Three-index conditions on a few orbitals: C₂N₂O (SMILES O=C=N[N+]#[C-]), (6e, 5o)

The model geometry is planar Cs, with these bond lengths in Å: C1–O 1.15; C1–N1 1.19; N1–N2 1.29; C2–N2 1.16. Angles: N1–N2–C2 180°, N2–N1–C1 148°, O–C1–N1 169°. Dihedral: N2–N1–C1–O 180°. H is the Coulomb Hamiltonian of 6 electrons in the 5 natural orbitals of a ¹A′ CASSCF/cc-pVDZ solution, with 14 inner orbitals (14 a′) kept full. This finite model is defined by its integrals in double precision, and its lower bounds say nothing about the continuum.

Orbitals (Cs labels; main atomic weights):
1 (a″): π(C1–N1); N1 2p 54%, C1 2p 35%
2 (a″): π(C1–O, N1–N2); O 2p 67%, N1 2p 18%
3 (a″): π(C2–N2); N2 2p 56%, C2 2p 33%
4 (a″): π*(C2–N2); C2 2p 60%, N2 2p 26%
5 (a″): π*(C1–O, C1–N1); C1 2p 48%, N1 2p 22%

The determinant Φ with occupations |22200⟩ lies at −259.4047 hartree. E is H's lowest singlet eigenvalue, in millihartree (mEh) from there, and −E will be called the correlation energy. On which orbitals must T1 and T2′ be imposed to mend the DQG lower bound?

Energy bounds are rounded outwards (lower ones down, upper ones up). The gaps and percentages that follow come from the printed numbers.

⟨H⟩ is linear in the one- and two-electron density matrices (the moments), so its minimum under conditions that every state obeys is a lower bound, here certified in interval arithmetic. The minimizing moments are called the optimum. With annihilators a, occupations n = a†a and their total N, ⟨B†B⟩ ≥ 0 for any linear combination B of monomials aa (D), a†a† (Q) or a†a (G). For aaa (T1) or a†aa (T2), the three-electron terms cancel in ⟨B†B + BB†⟩ ≥ 0. T2′ is ⟨B†B + CC†⟩ ≥ 0, where C is of type a†aa and B adds single annihilators to it. The moments are spin-invariant, and obey the sum rules ⟨X(N − 6)⟩ = ⟨XS_z⟩ = 0 for X = 1 or a†a.

Full CI (50 ¹A′ functions) gives a state Ψ with the leading weights |22200⟩ 0.962, |22020⟩ 0.017, |20202⟩ 0.0075, |02202⟩ 0.0025, |20211⟩ 0.0023, |21111⟩ 0.0021 and occupations 1.993, 1.974, 1.956, 0.044, 0.033. Ψ proves E ≤ −45.4797 and is numerically exact, so a lower bound's gap to that is its own slack. DQG gives E ≥ −46.790 in 0.07 s, a gap of 1.3103 mEh, or 2.9% of the correlation energy.

Restricted to k orbitals, T1 and T2′ are matrices with one row for each operator, or k(2k² − k + 1) spin-adapted rows. The DQG optimum, with (uncertified) occupations 1.992, 1.973, 1.955, 0.047, 0.033, violates them by over 10⁻⁵ on 3 of the 10 pairs, 10 of the 10 triples and 5 of the 5 quadruples of orbitals. An eigenvalue is the least value of a condition's mean square over B with coefficients of norm 1. Each line below adds the conditions on one of the most violated sets to DQG, or on all sets of a size at once, as separate matrices.
orbitals | rows | lowest eigenvalue | E ≥ | DQG gap closed
{3,4} | 14 | −0.0010 | −46.766 | 1.8%
{2,3} | 14 | −0.00051 | −46.774 | 1.2%
{2,3,4} | 48 | −0.0030 | −46.620 | 13%
{3,4,5} | 48 | −0.0030 | −46.592 | 15%
{1,3,4} | 48 | −0.0019 | −46.699 | 6.9%
{2,3,4,5} | 116 | −0.0048 | −46.134 | 50%
{1,3,4,5} | 116 | −0.0039 | −46.232 | 43%
{1,2,3,4} | 116 | −0.0037 | −46.244 | 42%
{1,2,3,5} | 116 | −0.0014 | −46.491 | 23%
all pairs | 140 | – | −46.762 | 2.1%
all triples | 480 | – | −46.499 | 22%
all quadruples | 580 | – | −45.845 | 72%

Now grow the best of those quadruples, 2 [π(C1–O, N1–N2)], 3 [π(C2–N2)], 4 [π*(C2–N2)] and 5 [π*(C1–O, C1–N1)], by adding each time the orbital that exposes the lowest eigenvalue. The DQG optimum violates T1 on the set. Take B₁ = a₅↑a₄↓a₂↑, B₂ = a₅↑a₄↓a₃↑ and B₃ = a₅↑a₄↑a₃↓ (braces are anticommutators).
rounded mean of | Ψ | DQG
{B₁†, B₁} = n₂↑n₄↓n₅↑ + (1−n₂↑)(1−n₄↓)(1−n₅↑) = 1 − n₂↑ − n₄↓ − n₅↑ + n₂↑n₄↓ + n₂↑n₅↑ + n₄↓n₅↑ | 0.0038 | 0.0045
{B₂†, B₂} = n₃↑n₄↓n₅↑ + (1−n₃↑)(1−n₄↓)(1−n₅↑) | 0.0027 | 0.0013
{B₃†, B₃} = n₃↓n₄↑n₅↑ + (1−n₃↓)(1−n₄↑)(1−n₅↑) | 0.0007 | 0.0004
{B₁†, B₂} = [n₄↓n₅↑ − (1−n₄↓)(1−n₅↑)]a†₂↑a₃↑ = −(1 − n₄↓ − n₅↑)a†₂↑a₃↑ | −0.0008 | −0.0014
{B₁†, B₃} = [n₅↑ + (1−n₅↑)]a†₂↑a†₄↓a₄↑a₃↓ = a†₂↑a†₄↓a₄↑a₃↓ | 0.0008 | 0.0013
{B₂†, B₃} = [n₅↑ + (1−n₅↑)]a†₃↑a†₄↓a₄↑a₃↓ = a†₃↑a†₄↓a₄↑a₃↓ | 0.0003 | 0.0008
For B = B₁ + B₂ − 2B₃, the last column gives ⟨B†B + BB†⟩ = 0.0045 + 0.0013 + 4×0.0004 − 2×0.0014 − 4×0.0013 − 4×0.0008 = −0.0038, against 0.0033 in Ψ.
The DQG optimum violates T2′ on the set. Take B₁ = a†₅↓a₅↑a₄↑ and B₂ = a†₃↓a₅↑a₃↑.
rounded mean of | Ψ | DQG
{B₁†, B₁} = n₄↑n₅↑(1−n₅↓) + (1−n₄↑)(1−n₅↑)n₅↓ = n₅↓ + n₄↑n₅↑ − n₄↑n₅↓ − n₅↑n₅↓ | 0.0007 | 0.0006
{B₂†, B₂} = n₃↑(1−n₃↓)n₅↑ + (1−n₃↑)n₃↓(1−n₅↑) | 0.0016 | 0.0002
{B₁†, B₂} = [n₅↑ + (1−n₅↑)]a†₃↓a†₄↑a₅↓a₃↑ = a†₃↓a†₄↑a₅↓a₃↑ | 0.0008 | 0.0012
In the last column the cross term's size exceeds the Cauchy–Schwarz limit √(0.0006×0.0002) = 0.0003. For B = B₁ − B₂, ⟨B†B + BB†⟩ = 0.0006 + 0.0002 − 2×0.0012 = −0.0016, against 0.0007 in Ψ. With 116 rows on {2,3,4,5} (0.1 s), E ≥ −46.134: 50% of the DQG gap is closed.

Orbital 1 [π(C1–N1)] comes last. The previous optimum violates T2′ on the enlarged set. Take B₁ = a†₂↓a₅↑a₁↑, B₂ = a†₁↓a₅↑a₂↑, B₃ = a†₁↓a₄↑a₃↑ and B₄ = a†₁↓a₄↑a₁↑, with {B₁†, B₃} = 0.
rounded mean of | Ψ | optimum
{B₁†, B₁} = n₁↑(1−n₂↓)n₅↑ + (1−n₁↑)n₂↓(1−n₅↑) = n₂↓ − n₁↑n₂↓ + n₁↑n₅↑ − n₂↓n₅↑ | 0.01060 | 0.01059
{B₂†, B₂} = (1−n₁↓)n₂↑n₅↑ + n₁↓(1−n₂↑)(1−n₅↑) | 0.00560 | 0.00563
{B₃†, B₃} = (1−n₁↓)n₃↑n₄↑ + n₁↓(1−n₃↑)(1−n₄↑) | 0.00324 | 0.00295
{B₄†, B₄} = n₁↑(1−n₁↓)n₄↑ + (1−n₁↑)n₁↓(1−n₄↑) | 0.00021 | 0.00012
{B₁†, B₂} = −[n₅↑ + (1−n₅↑)]a†₁↑a†₁↓a₂↓a₂↑ = −a†₁↑a†₁↓a₂↓a₂↑ | −0.00541 | −0.00557
{B₁†, B₄} = −[n₁↑ + (1−n₁↑)]a†₁↓a†₅↑a₄↑a₂↓ = −a†₁↓a†₅↑a₄↑a₂↓ | −0.00051 | −0.00069
{B₂†, B₃} = [(1−n₁↓) + n₁↓]a†₂↑a†₅↑a₄↑a₃↑ = a†₂↑a†₅↑a₄↑a₃↑ | −0.00270 | −0.00253
{B₂†, B₄} = [(1−n₁↓) + n₁↓]a†₂↑a†₅↑a₄↑a₁↑ = a†₂↑a†₅↑a₄↑a₁↑ | −0.00004 | −0.00004
{B₃†, B₄} = [(1−n₁↓)n₄↑ − n₁↓(1−n₄↑)]a†₃↑a₁↑ = −(n₁↓ − n₄↑)a†₃↑a₁↑ | 0.00026 | 0.00007
For B = 2B₁ + 3B₂ + 2B₃ + 6B₄, the last column gives ⟨B†B + BB†⟩ = 4×0.01059 + 9×0.00563 + 4×0.00295 + 36×0.00012 − 12×0.00557 − 24×0.00069 − 12×0.00253 − 36×0.00004 + 24×0.00007 = −0.00437, against 0.00856 in Ψ. With 230 rows on {1,2,3,4,5} (0.4 s), E ≥ −45.4806: 99.9% of the DQG gap is closed, and 0.0009 mEh (0.0020% of the correlation energy) is left.

Leaving one orbital out loses part of the full gain, from DQG to T1 and T2′ on all orbitals:
orbital | occupation in Ψ | E ≥ | share of the full gain lost
1 [π(C1–N1)] | 1.993 | −46.134 | 50%
2 [π(C1–O, N1–N2)] | 1.974 | −46.232 | 57%
3 [π(C2–N2)] | 1.956 | −46.404 | 71%
4 [π*(C2–N2)] | 0.044 | −46.491 | 77%
5 [π*(C1–O, C1–N1)] | 0.033 | −46.244 | 58%

So 4 of the 5 orbitals, with 50% of the rows, bring 50% of what all 5 gain.